A ferromagnet with one antiferromagnetic bond on a graph of eight sites and twelve bonds

For spins ½, Dᵢⱼ = 1/4 − Sᵢ·Sⱼ projects a pair on its singlet. Up to which K is the polarized state, of energy 0, a ground state?
  (a) H = 2D₁₂ + 2D₁₃ + 3D₁₄ + 3D₁₅ + 2D₃₇ + 3D₄₆ + 3D₄₇ + 3D₅₆ + 3D₅₇ + 2D₆₈ + 2D₇₈ − K·D₂₆
  (b) H = D₁₂ + D₁₄ + D₁₅ + D₂₆ + D₃₇ + D₄₆ + D₄₇ + D₅₆ + D₅₇ + D₆₈ + D₇₈ − K·D₁₃
  (c) H = D₁₃ + 3D₁₄ + 3D₁₅ + D₂₆ + D₃₇ + 3D₄₆ + 3D₄₇ + 3D₅₆ + 3D₅₇ + D₆₈ + D₇₈ − K·D₁₂
  (d) H = D₁₂ + D₁₃ + D₁₄ + D₂₆ + D₃₇ + D₄₆ + D₄₇ + D₅₆ + D₅₇ + D₆₈ + D₇₈ − K·D₁₅

Bounds are rounded outwards (lower ones down, upper ones up).

(a) By the octopus inequality of Caputo, Liggett and Richthammer, a star of positive couplings obeys Σᵢ JᵢDₖᵢ ≥ Σ JᵢJⱼDᵢⱼ/ΣJ, summed over the pairs of its ends, just as a star of conductances equals a mesh. Remove sites 3, 8, 4, 5, 7 and 1 in turn:
  2D₁₃ + 2D₃₇ ≥ D₁₇
  2D₆₈ + 2D₇₈ ≥ D₆₇
  3D₁₄ + 3D₄₆ + 3D₄₇ ≥ D₁₆ + D₁₇ + D₆₇, making 2D₁₇ and 2D₆₇
  3D₁₅ + 3D₅₆ + 3D₅₇ ≥ D₁₆ + D₁₇ + D₆₇, making 2D₁₆, 3D₁₇ and 3D₆₇
  3D₁₇ + 3D₆₇ ≥ (3/2)D₁₆, making (7/2)D₁₆
  2D₁₂ + (7/2)D₁₆ ≥ (14/11)D₂₆
So H ≥ (14/11 − K)D₂₆, whatever the number of flipped spins.

One flipped spin with amplitudes cᵢ has 2⟨ψ|Dᵢⱼ|ψ⟩ = (cᵢ − cⱼ)². Take the network's voltages, in reverse order: c₂ = 11, c₆ = 0,
  c₁ = (4c₂ + 7c₆)/11 = 4
  c₇ = (c₁ + c₆)/2 = 2
  c₅ = (c₁ + c₆ + c₇)/3 = 2
  c₄ = (c₁ + c₆ + c₇)/3 = 2
  c₈ = (c₆ + c₇)/2 = 1
  c₃ = (c₁ + c₇)/2 = 3
Then 2⟨ψ|H|ψ⟩ = 2·7² + 2·1² + 3·2² + 3·2² + 2·1² + 3·2² + 3·2² + 2·1² + 2·1² − 11²K = 154 − 121K. The threshold is exactly K = 14/11 ≈ 1.2727.

Subtracting the mean of c leaves this unchanged, and makes the squared norm 159 − 25²/8 = 647/8. At K = 2, then, the ground-state energy is at least 14/11 − 2 = −8/11 ≥ −0.7273 and at most (154 − 242)/(2·(647/8)) = −352/647 ≤ −0.5440. Numerically (uncertified) it is −0.566.

(b) Remove sites 2, 8, 4, 5, 6 and 7 in turn:
  D₁₂ + D₂₆ ≥ (1/2)D₁₆
  D₆₈ + D₇₈ ≥ (1/2)D₆₇
  D₁₄ + D₄₆ + D₄₇ ≥ (1/3)D₁₆ + (1/3)D₁₇ + (1/3)D₆₇, making (5/6)D₁₆ and (5/6)D₆₇
  D₁₅ + D₅₆ + D₅₇ ≥ (1/3)D₁₆ + (1/3)D₁₇ + (1/3)D₆₇, making (7/6)D₁₆, (2/3)D₁₇ and (7/6)D₆₇
  (7/6)D₁₆ + (7/6)D₆₇ ≥ (7/12)D₁₇, making (5/4)D₁₇
  (5/4)D₁₇ + D₃₇ ≥ (5/9)D₁₃
So H ≥ (5/9 − K)D₁₃.

The voltages are c₁ = 9, c₃ = 0,
  c₇ = (4c₃ + 5c₁)/9 = 5
  c₆ = (c₁ + c₇)/2 = 7
  c₅ = (c₁ + c₆ + c₇)/3 = 7
  c₄ = (c₁ + c₆ + c₇)/3 = 7
  c₈ = (c₆ + c₇)/2 = 6
  c₂ = (c₁ + c₆)/2 = 8
Then 2⟨ψ|H|ψ⟩ = 1² + 2² + 2² + 1² + 5² + 2² + 2² + 1² + 1² − 9²K = 45 − 81K. The threshold is exactly K = 5/9 ≈ 0.5556.

The squared norm becomes 353 − 49²/8 = 423/8. At K = 1, then, the ground-state energy is at least 5/9 − 1 = −4/9 ≥ −0.4445 and at most (45 − 81)/(2·(423/8)) = −16/47 ≤ −0.3404. Numerically it is −0.358.

(c) Remove sites 3, 8, 4, 5, 7 and 6 in turn:
  D₁₃ + D₃₇ ≥ (1/2)D₁₇
  D₆₈ + D₇₈ ≥ (1/2)D₆₇
  3D₁₄ + 3D₄₆ + 3D₄₇ ≥ D₁₆ + D₁₇ + D₆₇, making (3/2)D₁₇ and (3/2)D₆₇
  3D₁₅ + 3D₅₆ + 3D₅₇ ≥ D₁₆ + D₁₇ + D₆₇, making 2D₁₆, (5/2)D₁₇ and (5/2)D₆₇
  (5/2)D₁₇ + (5/2)D₆₇ ≥ (5/4)D₁₆, making (13/4)D₁₆
  (13/4)D₁₆ + D₂₆ ≥ (13/17)D₁₂
So H ≥ (13/17 − K)D₁₂.

The voltages are c₁ = 17, c₂ = 0,
  c₆ = (4c₂ + 13c₁)/17 = 13
  c₇ = (c₁ + c₆)/2 = 15
  c₅ = (c₁ + c₆ + c₇)/3 = 15
  c₄ = (c₁ + c₆ + c₇)/3 = 15
  c₈ = (c₆ + c₇)/2 = 14
  c₃ = (c₁ + c₇)/2 = 16
Then 2⟨ψ|H|ψ⟩ = 1² + 3·2² + 3·2² + 13² + 1² + 3·2² + 3·2² + 1² + 1² − 17²K = 221 − 289K. The threshold is exactly K = 13/17 ≈ 0.7647.

The squared norm becomes 1585 − 105²/8 = 1655/8. At K = 1, then, the ground-state energy is at least 13/17 − 1 = −4/17 ≥ −0.2353 and at most (221 − 289)/(2·(1655/8)) = −272/1655 ≤ −0.1643. Numerically it is −0.168.

(d) Remove sites 2, 3, 8, 4, 6 and 7 in turn:
  D₁₂ + D₂₆ ≥ (1/2)D₁₆
  D₁₃ + D₃₇ ≥ (1/2)D₁₇
  D₆₈ + D₇₈ ≥ (1/2)D₆₇
  D₁₄ + D₄₆ + D₄₇ ≥ (1/3)D₁₆ + (1/3)D₁₇ + (1/3)D₆₇, making (5/6)D₁₆, (5/6)D₁₇ and (5/6)D₆₇
  (5/6)D₁₆ + D₅₆ + (5/6)D₆₇ ≥ (5/16)D₁₅ + (25/96)D₁₇ + (5/16)D₅₇, making (35/32)D₁₇ and (21/16)D₅₇
  (35/32)D₁₇ + (21/16)D₅₇ ≥ (105/176)D₁₅, making (10/11)D₁₅
So H ≥ (10/11 − K)D₁₅.

The voltages are c₁ = 11, c₅ = 0,
  c₇ = (6c₅ + 5c₁)/11 = 5
  c₆ = (6c₅ + 5c₁ + 5c₇)/16 = 5
  c₄ = (c₁ + c₆ + c₇)/3 = 7
  c₈ = (c₆ + c₇)/2 = 5
  c₃ = (c₁ + c₇)/2 = 8
  c₂ = (c₁ + c₆)/2 = 8
Then 2⟨ψ|H|ψ⟩ = 3² + 3² + 4² + 3² + 3² + 2² + 2² + 5² + 5² − 11²K = 110 − 121K. The threshold is exactly K = 10/11 ≈ 0.9091.

The squared norm becomes 373 − 49²/8 = 583/8. At K = 1, then, the ground-state energy is at least 10/11 − 1 = −1/11 ≥ −0.0910 and at most (110 − 121)/(2·(583/8)) = −4/53 ≤ −0.0754. Numerically it is −0.076.